Concavity between exact solutions for a linear rotor in an axial field

(a) A linear rotor has H = L² + V with V = −(9/2) cos θ − (1/4) cos²θ, in units of its rotational constant. E₀ is its lowest energy with L_z = 2. Enclose E₀ using nearby potentials whose lowest states are known in closed form.
(b) As in (a), with V = −9 cos θ − cos²θ.

Bounds, including those on roots, are rounded outwards (lower ones down, upper ones up). Gaps and percentages come from the rounded numbers as printed.

(a) Writing ψ = f(θ) sin²θ e^(2iϕ) turns H into −∇² + V on f, where ∇²f = f″ + 5f′ cot θ, with weight sin⁵θ, and V gains the constant 6. With c = cos θ ∈ [−1, 1] and the constant 6 included, V = −c²/4 − 9c/2 + 6.

Let λ be the coefficient of c in V, here −9/2. The lowest level E(λ) is a minimum of linear functions, so it is concave. With φ = e^(c/2),
  Hφ = [(λ + 3)c + 23/4]φ
  H(cφ) = [(λ + 4)c² + 47c/4 − 1]φ
  H(c²φ) = [(λ + 5)c³ + 79c²/4 − 2c − 2]φ
  H(c³φ) = [(λ + 6)c⁴ + 119c³/4 − 3c² − 6c]φ
At λ = −N − 3, H keeps polynomials of degree N in c, times φ. The N + 1 eigenfunctions so found have at most N nodes in 0 < θ < π, so they are the lowest.

N = 0, λ = −3: E = 23/4.

N = 1, λ = −4: the matrix [[23/4, −1], [−1, 47/4]] has the characteristic polynomial E² − 35E/2 + 1065/16, with lowest root 35/4 − √10, between 5.5877 and 5.5878.

N = 2, λ = −5: the matrix [[23/4, −1, −2], [−2, 47/4, −2], [0, −1, 79/4]] has the characteristic polynomial E³ − 149E²/4 + 6547E/16 − 81879/64, with lowest root between 5.384 and 5.3841.

N = 3, λ = −6: the matrix [[23/4, −1, −2, 0], [−3, 47/4, −2, −6], [0, −2, 79/4, −3], [0, 0, −1, 119/4]] has the characteristic polynomial E⁴ − 67E³ + 12091E²/8 − 212155E/16 + 9377425/256, with lowest root between 5.1421 and 5.1422.

The chord from N = 1 to 2 lies under the curve, so E₀ ≥ (1/2)(5.5877) + (1/2)(5.384) ≥ 5.4858. The chord from N = 3 to 2, continued, lies over it: E₀ ≤ (3/2)(5.3841) − (1/2)(5.1421) ≤ 5.5051. The chord from N = 0 to 1, continued, lies over it: E₀ ≤ (3/2)(5.5878) − (1/2)(5.75) ≤ 5.5067.

A trial state does better. Take f = 1 + 3c/4 + c²/4, so that f′ = (−c/2 − 3/4) sin θ. Averaging over the normalized measure, ⟨cⁿ⁺²⟩/⟨cⁿ⟩ = (n + 1)/(n + 7) and odd moments vanish, so ⟨c²⟩ = 1/7, ⟨c⁴⟩ = 1/21 and ⟨c⁶⟩ = 5/231. Then
  norm = ⟨c⁴/16 + 3c³/8 + 17c²/16 + 3c/2 + 1⟩ = 1/336 + 17/112 + 1 = 97/84
  kinetic = ⟨−c⁴/4 − 3c³/4 − 5c²/16 + 3c/4 + 9/16⟩ = −1/84 − 5/112 + 9/16 = 85/168
  potential = ⟨−c⁶/64 − 3c⁵/8 − 101c⁴/64 − 93c³/32 − 5c²/8 + 9c/2 + 6⟩ = −5/14784 − 101/1344 − 5/56 + 6 = 1027/176
and E₀ ≤ (85/168 + 1027/176)/(97/84) = 23437/4268 < 5.49134.

So 5.48580 ≤ E₀ ≤ 5.49134, a gap of 0.054% of the height above the bottom of the well (10.2). Numerically (uncertified) E₀ ≈ 5.490888. On the same scale the lower bound misses it by 0.050%, and the upper bounds 5.50510, 5.50670 and 5.49134 by 0.14%, 0.16% and 0.0044%.

(b) With c = cos θ ∈ [−1, 1] and the constant 6 included, V = −c² − 9c + 6.

Let λ be the coefficient of c in V, here −9. With φ = e^c,
  Hφ = [(λ + 6)c + 5]φ
  H(cφ) = [(λ + 8)c² + 11c − 2]φ
  H(c²φ) = [(λ + 10)c³ + 19c² − 4c − 2]φ
  H(c³φ) = [(λ + 12)c⁴ + 29c³ − 6c² − 6c]φ
At λ = −2N − 6, H keeps polynomials of degree N in c, times φ.

N = 0, λ = −6: E = 5.

N = 1, λ = −8: the matrix [[5, −2], [−2, 11]] has the characteristic polynomial E² − 16E + 51, with lowest root 8 − √13, between 4.3944 and 4.3945.

N = 2, λ = −10: the matrix [[5, −2, −2], [−4, 11, −4], [0, −2, 19]] has the characteristic polynomial E³ − 35E² + 343E − 837, with lowest root between 3.6713 and 3.6714.

N = 3, λ = −12: the matrix [[5, −2, −2, 0], [−6, 11, −4, −6], [0, −4, 19, −6], [0, 0, −2, 29]] has the characteristic polynomial E⁴ − 64E³ + 1334E² − 10048E + 19225, with lowest root between 2.852 and 2.8521.

The chord from N = 1 to 2 lies under the curve, so E₀ ≥ (1/2)(4.3944) + (1/2)(3.6713) ≥ 4.0328. The chord from N = 3 to 2, continued, lies over it: E₀ ≤ (3/2)(3.6714) − (1/2)(2.852) ≤ 4.0811. The chord from N = 0 to 1, continued, lies over it: E₀ ≤ (3/2)(4.3945) − (1/2)(5) ≤ 4.0918.

A trial state does better. Take f = 1 + 3c/2 + c², so that f′ = (−2c − 3/2) sin θ. Averaging over the normalized measure, ⟨cⁿ⁺²⟩/⟨cⁿ⟩ = (n + 1)/(n + 7) and odd moments vanish, so ⟨c²⟩ = 1/7, ⟨c⁴⟩ = 1/21 and ⟨c⁶⟩ = 5/231. Then
  norm = ⟨c⁴ + 3c³ + 17c²/4 + 3c + 1⟩ = 1/21 + 17/28 + 1 = 139/84
  kinetic = ⟨−4c⁴ − 6c³ + 7c²/4 + 6c + 9/4⟩ = −4/21 + 1/4 + 9/4 = 97/42
  potential = ⟨−c⁶ − 12c⁵ − 101c⁴/4 − 93c³/4 − 5c²/2 + 9c + 6⟩ = −5/231 − 101/84 − 5/14 + 6 = 1361/308
and E₀ ≤ (97/42 + 1361/308)/(139/84) = 6217/1529 < 4.0661.

So 4.0328 ≤ E₀ ≤ 4.0661, a gap of 0.24% of the height above the bottom of the well (14.0). Numerically (uncertified) E₀ ≈ 4.04615. On the same scale the lower bound misses it by 0.095%, and the upper bounds 4.0811, 4.0918 and 4.0661 by 0.25%, 0.33% and 0.14%.